Order of two Bloch levels at Γ in a body-centred cubic lattice with space group I4₁32

A particle in the infinite continuum has H = −∇² + V, with

V = −0.2 C₁ + 0.4 C₂ − 0.2 C₃
C₁ = sin(x + y) + sin(x − y) + cyclic
C₂ = sin 2x cos y sin z + cyclic
C₃ = sin 3x cos y − cos 3x sin z + cyclic

Lengths are in units of a/2π and energies of (2πħ/a)²/2m, for a cube of side a. Reciprocal vectors G = (h, j, l) have integer entries with h + j + l even, and |G|² = h² + j² + l².

At Bloch vector k = (0, 0, 0), sector A is even under (x, y, z) → (−x + π/2, z + 3π/2, y + π/2) and (−z, −x + π, y). Sector B is odd under (−y + π/2, −x + π/2, −z + π/2) and (x + π/2, −z + π/2, y + 3π/2). Bound their lowest levels, E_A and E_B, and Δ = E_B − E_A. “+ cyclic” adds the two images, under x → y → z → x, of all the terms before it in its sum.

Bounds are rounded outwards (lower ones down, upper ones up). Percentages, and bounds on Δ for this V, come from the printed numbers.

Term by term V ≥ −(0.2×6 + 0.4×3 + 0.2×6) = −3.6, and subdividing the cell proves V ≥ v = −0.732.

Sector A has symmetrized waves of kinetic energy 0, 2, 6, …, of which ten are needed.

function | kinetic energy t | mean square
f₁ = 1 | 0 | 1
f₂ = sin(x + y) + sin(x − y) + cyclic | 2 | 3
f₃ = sin 2x cos y sin z + cyclic | 6 | 3/8
f₄ = cos(2x + 2y) + cos(2x − 2y) + cyclic | 8 | 3
f₅ = sin 3x cos y − cos 3x sin z + cyclic | 10 | 3/2
f₆ = sin 2x sin 2y sin 2z | 12 | 1/8
f₇ = sin 3x sin 2y cos z − cos 3x sin y sin 2z + cyclic | 14 | 3/4
f₈ = cos 3x cos 2y sin z + sin 3x cos y cos 2z + cyclic | 14 | 3/4
f₉ = cos 4x + cos 4y + cos 4z | 16 | 3/2
f₁₀ = cos 4x cos 2y − cos 4x cos 2z + cyclic | 20 | 3/2

C₁f₁ = f₂
C₂f₁ = f₃
C₃f₁ = f₅
Vf₁ = −0.2 f₂ + 0.4 f₃ − 0.2 f₅
C₁f₂ = 3 f₁ + 4 f₃ − (1/2) f₄
C₂f₂ = (1/2) f₂ + (1/2) f₅ + (3/2) f₆ − (1/2) f₈
C₃f₂ = 2 f₃ + (1/2) f₄ + f₇ − f₉ − (1/2) f₁₀
Vf₂ = −0.6 f₁ + 0.2 f₂ − 1.2 f₃ + 0.2 f₅ + 0.6 f₆ − 0.2 f₇ − 0.2 f₈ + 0.2 f₉ + 0.1 f₁₀

So f₁ has energy θ = 0, and squared couplings (after normalization) w₂ = 0.2²×3 = 0.12, w₃ = 0.4²×(3/8) = 0.06 and w₅ = 0.2²×(3/2) = 0.06. Orthogonal to f₁ and f₂, H ≥ t + v ≥ 6 − 0.732 = 5.268. So E = −0.065 is a lower bound if the Schur complement of H − E on f₁ and f₂ is nonnegative. Each other function lowers that by at most the product of its couplings over t + v − E, which leaves [[a, b], [b, c]], with
a = 0.065 − 0.06/5.333 − 0.06/9.333 ≥ 0.0473
c = 6.795 − 0.54/5.333 − 0.06/9.333 − 0.045/11.333 − 0.06/13.333 − 0.06/15.333 − 0.015/19.333 ≥ 6.6741
|b| = |−0.6 + 0.18/5.333 + 0.06/9.333| ≤ 0.5599
As a > 0 and ac ≥ b², E_A ≥ −0.065. From above, f₁ + u f₂ has energy (−1.2 u + 6.6 u²)/(1 + 3 u²), and u = 0.089 gives E_A ≤ −0.053.

Sector B starts at t = 4, 6, 10, …, of which 13 are needed.

function | t | mean square
g₁ = cos 2x + cos 2y + cos 2z | 4 | 3/2
g₂ = cos 2x sin y cos z + cyclic | 6 | 3/8
g₃ = sin 3x cos y + cos 3x sin z + cyclic | 10 | 3/2
g₄ = cos 2x cos 2y cos 2z | 12 | 1/8
g₅ = sin 3x sin 2y cos z + cos 3x sin y sin 2z + cyclic | 14 | 3/4
g₆ = cos 3x cos 2y sin z − sin 3x cos y cos 2z + cyclic | 14 | 3/4
g₇ = sin 4x cos y sin z + cyclic | 18 | 3/8
g₈ = cos 4x cos 2y + cos 4x cos 2z + cyclic | 20 | 3/2
g₉ = sin 3x cos 3y cos 2z + cyclic | 22 | 3/8
g₁₀ = sin 4x sin 2y sin 2z + cyclic | 24 | 3/8
g₁₁ = sin 5x cos y − cos 5x sin z + cyclic | 26 | 3/2
g₁₂ = sin 4x cos 3y sin z − sin 4x cos y sin 3z + cyclic | 26 | 3/4
g₁₃ = sin 5x sin 2y cos z − cos 5x sin y sin 2z + cyclic | 30 | 3/4

C₁g₁ = 2 g₂ + g₃
C₂g₁ = (1/2) g₅ + (1/2) g₇
C₃g₁ = (1/2) g₃ − g₆ + (1/2) g₁₁
Vg₁ = −0.4 g₂ − 0.3 g₃ + 0.2 g₅ + 0.2 g₆ + 0.2 g₇ − 0.1 g₁₁
C₁g₂ = (1/2) g₁ − (3/2) g₄ + (1/2) g₅
C₂g₂ = −(1/4) g₂ + (1/4) g₃ − (1/4) g₉ + (1/8) g₁₀
C₃g₂ = (3/2) g₄ + (1/4) g₅ + (1/2) g₇ − (1/4) g₈ + (1/4) g₁₂ + (1/4) g₁₃
Vg₂ = −0.1 g₁ − 0.1 g₂ + 0.1 g₃ − 0.15 g₅ − 0.1 g₇ + 0.05 g₈ − 0.1 g₉ + 0.05 g₁₀ − 0.05 g₁₂ − 0.05 g₁₃

Here θ = 4, and w₂ = 0.4²/4 = 0.04, w₃ = 0.3² = 0.09, w₅ = 0.2²/2 = 0.02, w₆ = 0.2²/2 = 0.02, w₇ = 0.2²/4 = 0.01 and w₁₁ = 0.1² = 0.01. Keeping g₁ and g₂, with E = 3.9597 below 10 − 0.732:
a = 0.0403 − 0.09/5.3083 − 0.04/9.3083 − 0.01/13.3083 − 0.01/21.3083 ≥ 0.01782
c = 0.485075 − 0.01/5.3083 − 0.01125/9.3083 − 0.0025/13.3083 − 0.0025/15.3083 − 0.0025/17.3083 − 0.000625/19.3083 − 0.00125/21.3083 − 0.00125/25.3083 ≥ 0.48134
|b| = |−0.1 + 0.03/5.3083 + 0.015/9.3083 + 0.005/13.3083| ≤ 0.09237
As a > 0 and ac ≥ b², E_B ≥ 3.9597. From above, g₁ + u g₂ has energy (4 − 0.2 u + 1.475 u²)/(1 + 0.25 u²), and u = 0.21 gives E_B ≤ 3.9792.

So far 4.0127 ≤ Δ ≤ 4.0442, which already puts A lower. Now let P project on a sector's n functions of least kinetic energy, listed above or not. Ritz's upper bound ignores the rest. Schur's lower bound keeps the couplings to them, but lowers V to −0.732 among them. Aronszajn's lowers W = V + 0.732 ≥ 0 to WP(PWP)⁻¹PW, and also bounds the second level, which Temple's inequality needs.

sector | n | Ritz (upper) | Schur | Aronszajn | Temple | (upper − best lower)/splitting | time
A | 1 | 0.000 | −0.105 | −0.093 | −0.160 | 2.3% | 4 ms
A | 3 | −0.0584 | −0.0637 | −0.0636 | −0.0801 | 0.13% | 4 ms
A | 8 | −0.063225 | −0.063289 | −0.063288 | −0.063684 | 0.0016% | 4 ms
B | 1 | 4.000 | 3.947 | 3.950 | 3.858 | 1.2% | 4 ms
B | 3 | 3.9664 | 3.9621 | 3.9621 | 3.9424 | 0.11% | 4 ms
B | 7 | 3.96293 | 3.96246 | 3.96246 | 3.95789 | 0.012% | 6 ms
B | 17 | 3.9624782 | 3.9624765 | 3.9624765 | 3.9624517 | 4.2×10⁻⁵% | 5 ms

Hence 4.0257015 ≤ Δ ≤ 4.0257662, and A is lower. Among all the levels at this k (uncertified), E_A is band 1.

First-order perturbation theory gives Δ = 4. Second order gives 0 − 0.12/2 − 0.06/6 − 0.06/10 ≈ −0.07600 for A, which is provably too low, by about 0.32% of |Δ|. For B it gives 4 − 0.04/2 − 0.09/6 − 0.04/10 − 0.01/14 − 0.01/22 ≈ 3.95983, which is provably too low, by about 0.066% of |Δ|.

By Hellmann–Feynman, ⟨C⟩ is a level's slope in that term's amplitude. Every term has mean 0 in f₁ and g₁. The means in the converged states are uncertified, and the last column is proved.

term | mean in state A | in state B | Δ without the term
C₁ | 0.48 | 0.28 | [4.00, 4.01]
C₂ | −0.02 | −0.01 | [4.02, 4.03]
C₃ | 0.05 | 0.07 | [4.03, 4.04]